Building the Kantorovich potential of five electrons on 9 sites of a triangular lattice

A finite lattice model has five electrons, at most two per site. Along two unit vectors at 60°, the sites are A (2,0), B (3,0), C (0,1), D (1,1), E (3,1), F (4,1), G (2,2), H (3,2), J (1,3):

     A B
  C D   E F
       G H
      J

The Coulomb pair energy 36/r is rounded to w = 36, 21, 18, 14, 12, 10, 9 at squared distances r² = 1, 3, 4, 7, 9, 13, 16. A pair on one site has w = 50. The mean occupations are ρ = A 0.8, B 0.6, C 0.4, D 0.6, E 0.6, F 0.2, G 1, H 0.4, J 0.4. A plan is a mixture of configurations (lists of occupied sites) with these means, and V is the least mean repulsion of any plan. No quantum state with these occupations has less.

The pair energies are
   A  B  C  D  E  F  G  H  J
A 50 36 21 36 21 14 18 14 14
B    50 14 21 36 21 21 18 14
C       50 36 12  9 14 10 14
D          50 18 12 21 14 18
E             50 36 36 36 18
F                50 21 36 14
G                   50 36 36
H                      50 21
J                         50

Given any potential u on the sites, call a configuration's repulsion minus its sum of u its net energy. If c is the lowest of the 882 net energies, averaging gives V ≥ c + Σ u_i ρ_i. Start from u = 0. The lowest configuration is ACFHJ, so V ≥ c = 21 + 14 + 14 + 14 + 9 + 10 + 14 + 36 + 14 + 21 = 167.

If every lowest configuration has at most k electrons in a set S, but ρ(S) > k, raising u on S by δ gains δ(ρ(S) − k), until a fuller configuration ties. Each step scans many sets for an S with a large gain. It lists the configurations that are lowest, then one that ties with them soonest and its present net energy. A site written twice counts double, and is raised by 2δ.
1. S = ABDEFGH has ρ = 4.2 but gets 3 from ACFHJ. ABCFG has 4 there, at 189, so δ = 22. Now u = (22, 22, 0, 22, 22, 22, 22, 22, 0), c = 101, V ≥ 193.4.
2. S = ABCDEGJ has ρ = 4.4 but gets at most 4 from ABCFG, ACFHJ, BDFHJ. ABCEJ has 5 there, at 200 − 22 − 22 − 22 = 134, so δ = 33. Now u = (55, 55, 33, 55, 55, 22, 55, 22, 33), c = −31, V ≥ 206.6.
3. S = ADEFGH has ρ = 3.6 but gets at most 3 from ABCEJ, ABCFG. AACEG has 4 there, at 232 − 55 − 55 − 33 − 55 − 55 = −21, so δ = 10. Now u = (65, 55, 33, 65, 65, 32, 65, 32, 33), c = −61, V ≥ 212.6.
4. S = H has ρ = 0.4 but gets none from AACEG, ABCFG, ABDFG, ADEEJ, BDDFG. ADEHJ has 1 there, at 210 − 65 − 65 − 65 − 32 − 33 = −50, so δ = 11. Now u = (65, 55, 33, 65, 65, 32, 65, 43, 33), c = −61, V ≥ 217.
5. S = BEFGHJ has ρ = 3.2 but gets at most 3 from AACEG, ABCFG, ABDFG, ADEEJ, ADEHJ, BDDFG. BDFGG has 4 there, at 230 − 55 − 65 − 32 − 65 − 65 = −52, so δ = 9. Now u = (65, 64, 33, 65, 74, 41, 74, 52, 42), c = −88, V ≥ 218.8.
6. S = ABEGH has ρ = 3.4 but gets at most 3 from ABCFG, ABDFG, ADEEJ, ADEHJ, BDDFG, BDFGG. ABCGH has 4 there, at 202 − 65 − 64 − 33 − 74 − 52 = −86, so δ = 2. Now u = (67, 66, 33, 65, 76, 41, 76, 54, 42), c = −94, V ≥ 219.6.
7. S = AGJ has ρ = 2.2 but gets 2 from ABCFG, ABCGH, ABDFG, ADEEJ, ADEHJ, BDFGG. ACFGG has 3 there, at 200 − 67 − 33 − 41 − 76 − 76 = −93, so δ = 1. Now u = (68, 66, 33, 65, 76, 41, 77, 54, 43), c = −96, V ≥ 219.8.
8. S = ABGJJ has ρ = 3.2 but gets 3 from ABCFG, ABCGH, ABDFG, ACFGG, ADEEJ, ADEHJ, ADFGG, BDFGG. ABCGG has 4 there, at 227 − 68 − 66 − 33 − 77 − 77 = −94, so δ = 2. Now u = (70, 68, 33, 65, 76, 41, 79, 54, 47), c = −102, V ≥ 220.2.

The lowest configurations can now be mixed into ρ, and such a plan attains the bound:
probability | configuration | repulsion | sum of u
0.2 | ABCGG | 36 + 21 + 18 + 18 + 14 + 21 + 21 + 14 + 14 + 50 = 227 | 329
0.2 | ABCGH | 36 + 21 + 18 + 14 + 14 + 21 + 18 + 14 + 10 + 36 = 202 | 304
0.2 | ADEEJ | 36 + 21 + 21 + 14 + 18 + 18 + 18 + 50 + 18 + 18 = 232 | 334
0.2 | ADEHJ | 36 + 21 + 14 + 14 + 18 + 14 + 18 + 36 + 18 + 21 = 210 | 312
0.2 | BDFGG | 21 + 21 + 21 + 21 + 12 + 21 + 21 + 21 + 21 + 50 = 230 | 332
Hence V = 0.2·227 + 0.2·202 + 0.2·232 + 0.2·210 + 0.2·230 = 220.2, which is 113.56 below the mean field, ½Σ_ij w_ij ρ_i ρ_j = 333.76. Relative to that 113.56, the gap was 47% initially, 12% after step 2, 2.8% after step 4, 0.53% after step 6 and 0.35% after step 7.

An error in the potential leaves the bound valid, at this price:
change | a lowest configuration | change in c | change in Σ u_i ρ_i | loss
u_G + 5 | ABCGG | −10 | 5 | 5
u_G − 5 | ADEEJ | 0 | −5 | 5
u_B + 5 | ABCFG | −5 | 3 | 2
u_B − 5 | ACFGG | 0 | −3 | 3
u_E + 5 | ADEEJ | −10 | 3 | 7
u_E − 5 | ABCFG | 0 | −3 | 3
u_H + 5 | ABCGH | −5 | 2 | 3
u_H − 5 | ABCFG | 0 | −2 | 2